Cluster expansion of a lattice gas on the rectangular lattice: how to share the energy among clusters

The infinite rectangular lattice consists of the integer points (x, y), with metric R² = x² + 2y². Each site has an occupation n = 0 or 1, and H = Σ V nᵢnⱼ + Σ W nᵢnⱼnₖ − Σ μ nᵢ, counting each pair once, with couplings labelled by symmetry class. W acts on every image of the right triangle (0,0), (1,0), (0,1) (4 per site).

class | R² | example | pairs per site
1 | 1 | (0,0) to (1,0) | 1
2 | 2 | (0,0) to (0,1) | 1
4 | 4 | (0,0) to (2,0) | 1

Bound the ground-state energy per site, E₀, for (V₁, V₂, V₄, W, μ) = (−3, 1, 1, 1, 5), (5, 1, 4, 2, 19) and (8, 3, 1, 1, 25).

With spatial averages θ = ⟨n⟩, P = ⟨nᵢnⱼ⟩ and T = ⟨nᵢnⱼnₖ⟩, the energy per site is E = V₁P₁ + V₂P₂ + V₄P₄ + 4WT − μθ. If a cluster's energy ε averages to E over its symmetry images, then E₀ ≥ min ε. Equal shares divide each coefficient by the number of such terms in the cluster. Optimized shares, from a linear program, move weight between terms that are congruent under the lattice's symmetries. Consistent marginals also allow differences of congruent products that are not in H, which average to zero too. Every bound is checked exactly on all states. The clusters need not be nested, and a site's letter also stands for its value.

sites | cluster | terms in θ, P₁, P₂, P₄, T | states up to symmetry
5 | a (0,−1), b (−1,0), c (0,0), d (1,0), e (0,1) | 5, 2, 2, 1, 4 | 18
6 | a (0,0), b (1,0), c (2,0), d (0,1), e (1,1), f (2,1) | 6, 4, 3, 2, 8 | 24
8 | a (−1,0), b (0,0), c (1,0), d (2,0), e (−1,1), f (0,1), g (1,1), k (2,1) | 8, 6, 4, 4, 12 | 76
9 | a (0,0), b (1,0), c (2,0), d (0,1), e (1,1), f (2,1), g (0,2), k (1,2), l (2,2) | 9, 6, 6, 3, 16 | 168
12 | a (0,−1), b (1,−1), c (2,−1), d (0,0), e (1,0), f (2,0), g (0,1), k (1,1), l (2,1), m (0,2), o (1,2), p (2,2) | 12, 8, 9, 4, 24 | 1120

The 6-site cluster can be checked by hand. The table below lists its states up to symmetry, with their sums of the terms in θ, P₁, P₂, P₄, T, and their energies.
For (−3, 1, 1, 1, 5), equal shares for (θ, P₁, P₂, P₄, T) are (−5/6, −3/4, 1/3, 1/2, 1/2), which gives ε₁ ≥ −7/2.
For (5, 1, 4, 2, 19), equal shares are (−19/6, 5/4, 1/3, 2, 1), which gives ε₂ ≥ −33/4.
For (8, 3, 1, 1, 25), equal shares are (−25/6, 2, 1, 1/2, 1/2), which gives ε₃ ≥ −41/3. Adding (1/6)(a + c + d + f) − (1/3)(b + e) + (1/2)(ad + cf) − be, which averages to 0, gives ε₃′ ≥ −12.

abcdef | sums of its terms | 12ε₁ | 12ε₂ | 6ε₃ | 2ε₃′
000000 | 0, 0, 0, 0, 0 | 0 | 0 | 0 | 0
000001 | 1, 0, 0, 0, 0 | −10 | −38 | −25 | −8
000010 | 1, 0, 0, 0, 0 | −10 | −38 | −25 | −9
000011 | 2, 1, 0, 0, 0 | −29 | −61 | −38 | −13
000101 | 2, 0, 0, 1, 0 | −14 | −52 | −47 | −15
000111 | 3, 2, 0, 1, 0 | −42 | −60 | −48 | −16
001001 | 2, 0, 1, 0, 0 | −16 | −72 | −44 | −13
001010 | 2, 0, 0, 0, 0 | −20 | −76 | −50 | −17
001011 | 3, 1, 1, 0, 1 | −29 | −83 | −54 | −17
001100 | 2, 0, 0, 0, 0 | −20 | −76 | −50 | −16
001101 | 3, 0, 1, 1, 0 | −20 | −86 | −66 | −20
001110 | 3, 1, 0, 0, 0 | −39 | −99 | −63 | −21
001111 | 4, 2, 1, 1, 1 | −42 | −82 | −64 | −20
010010 | 2, 0, 1, 0, 0 | −16 | −72 | −44 | −18
010011 | 3, 1, 1, 0, 1 | −29 | −83 | −54 | −21
010101 | 3, 0, 0, 1, 0 | −24 | −90 | −72 | −24
010111 | 4, 2, 1, 1, 2 | −36 | −70 | −61 | −23
011011 | 4, 2, 2, 0, 4 | −26 | −66 | −52 | −19
011101 | 4, 1, 1, 1, 1 | −33 | −97 | −76 | −24
011110 | 4, 2, 1, 0, 2 | −42 | −94 | −64 | −24
011111 | 5, 3, 2, 1, 5 | −33 | −53 | −59 | −21
101101 | 4, 0, 2, 2, 0 | −20 | −96 | −82 | −24
101111 | 5, 2, 2, 2, 2 | −36 | −80 | −77 | −23
111111 | 6, 4, 3, 2, 8 | −24 | −12 | −54 | −18

For (−3, 1, 1, 1, 5), take particles only where y ≡ 0 mod 2 (2-site cell). Its moments (θ, P₁, P₂, P₄, T) are (1/2, 1/2, 0, 1/2, 0), so E₀ ≤ −7/2. The table gives a lowest state of each cluster under equal shares, and its lower bounds. Gaps, in brackets, are relative to the ordering energy (a uniformly random configuration’s energy minus this one’s), −9/4 + 7/2 = 5/4. Consistent marginals gain nothing over optimized shares on these clusters. An entry “same” repeats the bound to its left.

sites | lowest state | equal | optimized
5 | 01110 | −5 (120%) | −18/5 (8.0%)
6 | 000111 | −7/2 | same
8 | 10011111 | −43/12 (6.7%) | −7/2
9 | 111000111 | −14/3 (93%) | −7/2
12 | 011110001111 | −139/36 (29%) | −7/2

So E₀ = −7/2. On 5 sites equal shares pick 01110, which, averaged over the cluster's symmetries, gives ⟨b⟩ = 1 but ⟨a⟩ = 0, although these are congruent.

For (5, 1, 4, 2, 19), take particles only where x + 2y ≡ 0, 1 mod 4 (4-site cell). Its moments are (1/2, 1/4, 0, 0, 0), so E₀ ≤ −33/4. Gaps, in brackets, are relative to the ordering energy, −6 + 33/4 = 9/4. Consistent marginals gain nothing over optimized shares on these clusters.

sites | lowest state | equal | optimized
5 | 10011 | −57/5 (140%) | −43/5 (16%)
6 | 001110 | −33/4 | same
8 | 10011001 | −9 (33%) | −33/4
9 | 011100011 | −80/9 (28%) | −33/4
12 | 011100011110 | −607/72 (8.0%) | −33/4

So E₀ = −33/4. On 5 sites equal shares pick 10011, which gives ⟨c⟩ = 0 but ⟨a⟩ = 1.

For (8, 3, 1, 1, 25), take particles only where x + y ≡ 0 mod 2 (2-site cell). Its moments are (1/2, 0, 0, 1/2, 0), so E₀ ≤ −12. Gaps, in brackets, are relative to the ordering energy, −9 + 12 = 3. Consistent marginals gain nothing over optimized shares on these clusters.

sites | lowest state | equal | optimized
5 | 11011 | −19 (233%) | −62/5 (13%)
6 | 101101 | −41/3 (56%) | −12
8 | 10111101 | −161/12 (47%) | −12
9 | 101101101 | −41/3 (56%) | −12
12 | 101101101101 | −41/3 (56%) | −12

So E₀ = −12.

The linear programs for the two largest clusters took 0.06 s on 9 sites and 0.6 s on 12 sites.